Rydberg blockade on an 8-site patch of the maple-leaf lattice, at detuning Δ = 0

8 atoms sit on a triangular grid of spacing 1 (dots are empty):
   1   2   3
 4   5   6   7
   .   .   8
A radius of 1.3 blockades 13 pairs: 1–2, 1–4, 1–5, 2–3, 2–5, 2–6, 3–6, 3–7, 4–5, 5–6, 6–7, 6–8, 7–8. No such pair may be doubly excited. In units of half the Rabi frequency, H = −Σ σˣᵢ − Δk on the allowed configurations, where k counts excited atoms and Δ = 0. Bound the lowest energy E₀.

Bounds, including those on Hψ/ψ, ⟨k⟩ and the cliques' levels, are rounded outwards (lower ones down, upper ones up). Widths come from the printed bounds.

Keeping the blockade only inside the cliques {1,4,5}, {2,3,6}, {7,8} enlarges the space, which can only lower the energy. Each clique is then a superatom whose drive grows as √size, with lowest level −√3 > −1.733 and −√2 > −1.415, so E₀ ≥ −2×1.733 − 1.415 = −4.881.

Off-diagonal elements are ≤ 0, so E₀ ≥ min Hψ/ψ for any ψ > 0 (Barta). The N(k) configurations with k excitations leave at most F(k) atoms free to be excited. Take ψ = 0.63ᵏ. Then Hψ/ψ (last column) is lowest for an excited set that leaves the most free:
k | N | such a set | its free atoms | F | −k/0.63 − 0.63F ≥
0 | 1 | {} | {1…8} | 8 | −5.04
1 | 8 | {4} | {2,3,6,7,8} | 5 | −4.74
2 | 15 | {3,8} | {1,4,5} | 3 | −5.07
3 | 5 | {1,3,8} | {} | 0 | −4.77
So this ψ gives E₀ ≥ −5.07. From above, ψ = 0.55ᵏ weights the rows by N×0.3025ᵏ ≈ 1, 2.42, 1.37, 0.138. The unrounded weights give ⟨k⟩ ≥ 1.131, so E₀ ≤ −(2/0.55)⟨k⟩ ≤ −4.11.

Now let ψ be any function of k. Barta gives E₀ ≥ −4.9 if every ratio r(k) = ψ(k+1)/ψ(k) has F(k)r(k) ≤ 4.9 − k/r(k−1). Rounding each down:
  r(0) = 4.9/8 → 0.6125
  r(1) = (4.9 − 1/0.6125)/5 → 0.6534
  r(2) = (4.9 − 2/0.6534)/3 → 0.613
and finally 4.9 − 3/0.613 ≈ 0.0060 ≥ 0. This is a tridiagonal eigenproblem with squared off-diagonals (k+1)F(k) = 8, 10, 9. Rayleigh's upper bound replaces F(k) by its mean (k+1)N(k+1)/N(k), giving 8, 2²×15/8 ≈ 7.50, 3²×5/15 ≈ 3.00.

Or each excited atom brings its own factor:
atoms | neighbours | factor | true occupation ≈
4 | 4: {1,5} | 0.63 | 0.25
8 | 8: {6,7} | 0.69 | 0.31
1 | 1: {2,4,5} | 0.55 | 0.12
3 | 3: {2,6,7} | 0.69 | 0.23
7 | 7: {3,6,8} | 0.63 | 0.11
2 | 2: {1,3,5,6} | 0.63 | 0.13
5 | 5: {1,2,4,6} | 0.55 | 0.10
6 | 6: {2,3,5,7,8} | 0.35 | 0.04
Of the 29 configurations, none is worse than the first of these three:
  {2,4,7} excited, none free: −3/0.63 ≥ −4.762
  none excited, all free: −2×0.55 − 3×0.63 − 2×0.69 − 0.35 ≥ −4.720
  {3,5,8} excited, none free: −2/0.69 − 1/0.55 ≥ −4.717
So E₀ ≥ −4.762, against −5.07 with one factor.

Barta's and Rayleigh's bounds, each optimized separately, with parameters counted after symmetry and widths relative to the 4.2303 that driving provably gains:
  ψ(k), from the two tridiagonal eigenvalues (3 parameters): [−4.8990, −4.1347], 18%
  a factor per excited atom (8 parameters): [−4.7249, −4.2135], 12%
  × a function of k (10 parameters): [−4.4741, −4.2193], 6.0%
  × a factor per free atom (16 parameters): [−4.2590, −4.2298], 0.69%
  × pair factors at distance 2 in the blockade graph (21 parameters): [−4.2471, −4.2300], 0.40%
  eigenvector (all 29 configurations): [−4.2304, −4.2303]

Eigenvectors also give E₀ ≥ −3.9263 at Δ = −0.25 and −4.5684 at 0.25. By concavity in Δ, the ground state's ⟨k⟩ lies between 4(4.2303 − 3.9263) = 1.216 and 4(4.5684 − 4.2303) = 1.3524.